Weighted Anderson clusters for a spin-1 Heisenberg strip with four sites, one triangle and one pendant spin per cell

Each cell n ∈ ℤ has spins aₙ, bₙ, cₙ and dₙ of length 1 (ħ = 1), and

H = Σₙ [aₙ·bₙ + aₙ·dₙ + dₙ·aₙ₊₁ + aₙ·aₙ₊₁ + bₙ·cₙ].

Bound the ground-state energy per cell, e, by sharing each coupling among its copies in a finite cluster, equally and then optimally.

Gaps come from the printed, rounded bounds.

If the translates of K add up to H, then e is at least K's lowest level. All bounds are verified and rounded outwards. On the consecutive sites a₁, b₁, c₁, d₁, a₂ (written a₁…a₂), equal shares give

K = a₁·b₁ + a₁·d₁ + d₁·a₂ + a₁·a₂ + b₁·c₁.

The lowest sectors of K begin at −3 − √7 ≈ −5.646 for total spin 0 (6 multiplets), −5.137 for 1 (15), −3.890 for 2 (15) and −2.273 for 3 (10). So e ≥ −5.646.

On d₁…a₃, equal shares give

K = a₂·b₂ + a₂·d₂ + (1/2) (d₁·a₂ + d₂·a₃) + a₂·a₃ + b₂·c₂.

The lowest sectors of K begin at −4.792 for total spin 0 (15 multiplets), −5.470 for 1 (36), −5.4962 for 2 (40) and −4.746 for 3 (29). So e ≥ −5.497.

The lowest multiplet has ⟨d₁·a₂⟩ = −1.02 and ⟨d₂·a₃⟩ = 1.00. To first order, moving part of a positive coupling to a copy with a higher mean raises the level. Optimizing and rounding gives

K = a₂·b₂ + a₂·d₂ + 0.4 d₁·a₂ + 0.6 d₂·a₃ + a₂·a₃ + b₂·c₂.

The lowest sectors of K begin at −4.830 for total spin 0, −5.467004 for 1, −5.298 for 2 and −4.556 for 3. So e ≥ −5.468. This cluster's −5.467 in the table below uses the shares before rounding.

Matrix-product states of bond dimension χ give e ≤ −4.441 (χ = 2), −4.720 (χ = 4), −4.955 (χ = 8), −4.985 (χ = 16) and −4.997 (χ = 32 to 48). For 5 of the 10 clusters tried, picked by their results, the table has the lower bound with equal shares, that level's total spin, and the bound with optimized shares. A gap is the distance to −4.997 as a fraction of |e| ≈ 4.997.

cluster | spins | states | equal shares | total spin | gap | optimized | gap | time
a₁…a₂ | 5 | 243 | −5.646 | 0 | 13% | −5.646 | 13% | 0.01 s
d₁…a₃ | 6 | 729 | −5.497 | 2 | 10% | −5.467 | 9.4% | 0.04 s
d₁…b₃ | 7 | 2187 | −5.882 | 1 | 18% | −5.407 | 8.2% | 0.09 s
a₁…d₂ | 8 | 6561 | −5.570 | 2 | 11% | −5.366 | 7.4% | 0.2 s
a₁…a₃ | 9 | 19683 | −5.220 | 0 | 4.5% | −5.134 | 2.7% | 0.9 s

So −5.134 ≤ e ≤ −4.997. The lower bound comes from the row a₁…a₃, whose shares are listed below. On d₁…b₃ optimizing gains 0.475. With the rest kept equal, reweighting aₙ·bₙ alone recovers 81% of the unrounded gain; dₙ·aₙ₊₁ alone, 82% (separate gains need not add up).

On a₁…a₃, the rounded shares below, listed from left to right, prove e ≥ −5.134. At the optimum, some state of the lowest level gives all copies of a term one mean. The means are uncertified.

term | copies' means at equal shares | new shares | common mean at the optimum | trial state
aₙ·bₙ | −1.30, −1.12 | 0.27, 0.73 | −1.142 | −1.151
aₙ·dₙ | −1.60, −0.84 | 0.42, 0.58 | −0.925 | −1.028
dₙ·aₙ₊₁ | −0.44, −1.00 | 0.73, 0.27 | −1.010 | −1.028
aₙ·aₙ₊₁ | 0.07, −0.84 | 0.57, 0.43 | −0.336 | −0.068
bₙ·cₙ | −1.61, −1.75 | 0.32, 0.68 | −1.720 | −1.722

With coupling J on bₙ·cₙ, the cluster d₁…a₃ has these rounded best shares. The upper bounds use χ ≤ 16.

J | equal-share bound | shares of dₙ·aₙ₊₁ | e ≥ | e ≤
0.25 | −4.270 | 0.4, 0.6 | −4.243 | −3.779
0.5 | −4.656 | 0.4, 0.6 | −4.630 | −4.161
1.5 | −6.391 | 0.4, 0.6 | −6.355 | −5.863
2 | −7.315 | 0.4, 0.6 | −7.272 | −6.774